Ground-state bootstrap of a soft mode with three components

On the whole of ℝ³, with ħ = 1, H = ½(p_x² + p_y² + p_z²) + V and
  V = 0.25(x² + y² + z²) + 0.5(x² + y² + z²)² + (x²y² + x²z² + y²z²) + (x + y + z) + 0.5xyz.
Bound the ground energy E₀ on both sides.

Bounds, including derived ones, are rounded outwards (lower ones down, upper ones up). Widths, growth factors and percentages come from the printed numbers, and keep two significant digits.

Expanded, V = 0.5x⁴ + 2x²y² + 2x²z² + 0.5y⁴ + 2y²z² + 0.5z⁴ + 0.5xyz + 0.25x² + 0.25y² + 0.25z² + x + y + z. The ground state is invariant under (y, z) → (z, y) and (x, y) → (y, x). The partial derivatives of V are
  V_x = 2x³ + 4xy² + 4xz² + 0.5yz + 0.5x + 1
  V_y = 4x²y + 2y³ + 4yz² + 0.5xz + 0.5y + 1
  V_z = 4x²z + 4y²z + 2z³ + 0.5xy + 0.5z + 1
Stationarity, ⟨[H, O]⟩ = 0, gives
  O = xp_x: ⟨p_x²⟩ = 2⟨x⁴⟩ + 4⟨x²y²⟩ + 4⟨x²z²⟩ + 0.5⟨xyz⟩ + 0.5⟨x²⟩ + ⟨x⟩
  O = p_x: 2⟨x³⟩ + 4⟨xy²⟩ + 4⟨xz²⟩ + 0.5⟨yz⟩ + 0.5⟨x⟩ + 1 = 0
So E₀ = ⟨ε⟩, with ε = 1.5x⁴ + 6x²y² + 6x²z² + 1.5y⁴ + 6y²z² + 1.5z⁴ + 1.25xyz + 0.5x² + 0.5y² + 0.5z² + 1.5x + 1.5y + 1.5z.

Every state has ⟨O†O⟩ ≥ 0, and the ground state also has ⟨O†[H, O]⟩ ≥ 0, as O cannot lower its energy. For O = ∂_x + W, with a polynomial W, these are ⟨P⟩ ≥ 0 and ⟨N⟩ ≥ 0, where
  P = xV_x + W² − W_x, N = ½V_xx − 2WV_x + 0.5|∇W|², and likewise in the other variables.

From below:
  O = ∂_x + 0.5 + 1.5x − 0.1y − 0.1z − 0.2x² − 0.2xy − 0.2xz − 0.2y² + 0.1yz − 0.2z²: P₁ = 2.04x⁴ + 0.08x³y + 0.08x³z + 4.12x²y² + 0.04x²yz + 4.12x²z² + 0.08xy³ + 0.04xy²z + 0.04xyz² + 0.08xz³ + 0.04y⁴ − 0.04y³z + 0.09y²z² − 0.04yz³ + 0.04z⁴ − 0.6x³ − 0.56x²y − 0.56x²z − 0.56xy² + 0.88xyz − 0.56xz² + 0.04y³ + 0.02y²z + 0.02yz² + 0.04z³ + 2.55x² − 0.5xy − 0.5xz − 0.19y² + 0.12yz − 0.19z² + 2.9x + 0.1y + 0.1z − 1.25
  O = ∂_y + 0.5 − 0.1x + 1.5y − 0.1z − 0.2x² − 0.2xy + 0.1xz − 0.2y² − 0.2yz − 0.2z²: P₂ = 0.04x⁴ + 0.08x³y − 0.04x³z + 4.12x²y² + 0.04x²yz + 0.09x²z² + 0.08xy³ + 0.04xy²z + 0.04xyz² − 0.04xz³ + 2.04y⁴ + 0.08y³z + 4.12y²z² + 0.08yz³ + 0.04z⁴ + 0.04x³ − 0.56x²y + 0.02x²z − 0.56xy² + 0.88xyz + 0.02xz² − 0.6y³ − 0.56y²z − 0.56yz² + 0.04z³ − 0.19x² − 0.5xy + 0.12xz + 2.55y² − 0.5yz − 0.19z² + 0.1x + 2.9y + 0.1z − 1.25
  O = ∂_z + 0.5 − 0.1x − 0.1y + 1.5z − 0.2x² + 0.1xy − 0.2xz − 0.2y² − 0.2yz − 0.2z²: P₃ = 0.04x⁴ − 0.04x³y + 0.08x³z + 0.09x²y² + 0.04x²yz + 4.12x²z² − 0.04xy³ + 0.04xy²z + 0.04xyz² + 0.08xz³ + 0.04y⁴ + 0.08y³z + 4.12y²z² + 0.08yz³ + 2.04z⁴ + 0.04x³ + 0.02x²y − 0.56x²z + 0.02xy² + 0.88xyz − 0.56xz² + 0.04y³ − 0.56y²z − 0.56yz² − 0.6z³ − 0.19x² + 0.12xy − 0.5xz − 0.19y² − 0.5yz + 2.55z² + 0.1x + 0.1y + 2.9z − 1.25
  ε − 0.5P₁ − 0.5P₂ − 0.5P₃ = 0.44x⁴ − 0.06x³y − 0.06x³z + 1.835x²y² − 0.06x²yz + 1.835x²z² − 0.06xy³ − 0.06xy²z − 0.06xyz² − 0.06xz³ + 0.44y⁴ − 0.06y³z + 1.835y²z² − 0.06yz³ + 0.44z⁴ + 0.26x³ + 0.55x²y + 0.55x²z + 0.55xy² − 0.07xyz + 0.55xz² + 0.26y³ + 0.55y²z + 0.55yz² + 0.26z³ − 0.585x² + 0.44xy + 0.44xz − 0.585y² + 0.44yz − 0.585z² − 0.05x − 0.05y − 0.05z + 1.875
This is 1.49 plus a sum of squares, whose exact Gram matrix has size 10.
Hence E₀ ≥ 1.49.

From above:
  O = ∂_x + 2.6x: N₄ = −10.4x⁴ − 20.8x²y² − 20.8x²z² − 2.6xyz + 0.4x² + 2y² + 2z² − 5.2x + 3.63
  O = ∂_y + 2.6y: N₅ = −20.8x²y² − 10.4y⁴ − 20.8y²z² − 2.6xyz + 2x² + 0.4y² + 2z² − 5.2y + 3.63
  O = ∂_z + 2.6z: N₆ = −20.8x²z² − 20.8y²z² − 10.4z⁴ − 2.6xyz + 2x² + 2y² + 0.4z² − 5.2z + 3.63
  −ε − 0.21N₄ − 0.21N₅ − 0.21N₆ + 0.15V_x + 0.15V_y + 0.15V_z = 0.684x⁴ + 2.736x²y² + 2.736x²z² + 0.684y⁴ + 2.736y²z² + 0.684z⁴ + 0.3x³ + 0.6x²y + 0.6x²z + 0.6xy² + 0.388xyz + 0.6xz² + 0.3y³ + 0.6y²z + 0.6yz² + 0.3z³ − 1.424x² + 0.075xy + 0.075xz − 1.424y² + 0.075yz − 1.424z² − 0.333x − 0.333y − 0.333z − 1.8369
This is −2.7 plus a sum of squares, whose exact Gram matrix has size 10.
Hence E₀ ≤ 2.7.

Give weight 1 to x, y and z and weight 2 to each momentum. Both conditions, for all O up to a total weight, and stationarity, for products of two such O, form a semidefinite program in the moments. Its least and greatest ⟨H⟩ bound E₀, and its duals are checked exactly. The width between the bounds is relative to the zero-point energy, E₀ − min V ≈ 2.87.

constraints | free moments | lower | upper | width | seconds
⟨V⟩ with position moments only | 10 | −0.9365 | none | — | 0.03
weight 2, without ⟨O†[H, O]⟩ ≥ 0 | 9 | 1.56 | none | — | 0.03
weight 2 (13 operators) | 13 | 1.56 | 2.63 | 0.37 | 0.06
weight 3 (32 operators) | 34 | 1.9303 | 1.965 | 0.012 | 0.3
weight 4 (71 operators) | 62 | 1.935013 | 1.93546 | 1.6×10⁻⁴ | 2
weight 5 (140 operators) | 118 | 1.93503708 | 1.93503745 | 1.3×10⁻⁷ | 15

Trial states give E₀ ≤ 1.966 (Hartree product) and E₀ ≤ 1.93503713 (24 oscillator states a variable). The bootstrap's upper bound passes the first at weight 3.

With constraints left out at weight 4, each bound's distance from the opposite end of the best interval, [1.93503708, 1.93503713], grows by the factor in brackets:

restriction | lower | upper
no product of two momenta | 1.93490 (×5.7) | 1.93581 (×1.8)
no O above weight 2 mixes variables | 1.75 (×7700) | 2.29 (×840)
no O above weight 2 mixes three variables | 1.935005 (×1.3) | 1.9361 (×2.5)
⟨O†O⟩ only without momenta | 1.67 (×11000) | 2.011 (×180)
⟨O†[H, O]⟩ ≥ 0 only to weight 3, stationarity kept | 1.9315 (×150) | 1.965 (×71)

The same constraints bound other means. The further columns are uncertified.

mean of | certified at weight 4 | a loose optimum at weight 2, without ⟨O†[H, O]⟩ ≥ 0 | Hartree product state
x | [−0.24703, −0.24682] | −0.21 | −0.24
x² | [0.30227, 0.30245] | 0.34 | 0.29
xy | [0.05495, 0.05510] | 0.033 | 0.057
x⁴ | [0.25430, 0.25474] | 0.34 | 0.24
p_x² | [1.05716, 1.05755] | 0.85 | 1.06

O = y − z + 0.09xy − 0.09xz + 0.02y² − 0.02z² − 0.07x²y + 0.07x²z + 0.01xy² − 0.01xz² has zero mean, ⟨O[H, O]⟩ ≤ 0.907 and ⟨O²⟩ ≥ 0.4506, so E₁ − E₀ ≤ 2.013 (diagonalization gives 2.005). A Gaussian with variances 0.23, 0.23 and 0.23, centred at (−0.24, −0.24, −0.24), gives E₀ ≤ 1.9778, above the best upper bound by 1.5% of the zero-point energy. The harmonic approximation min V + ½Σω, with min V ≈ −0.936 and ω ≈ 1.38, 1.38, 2.44, gives 1.664, which is provably too low.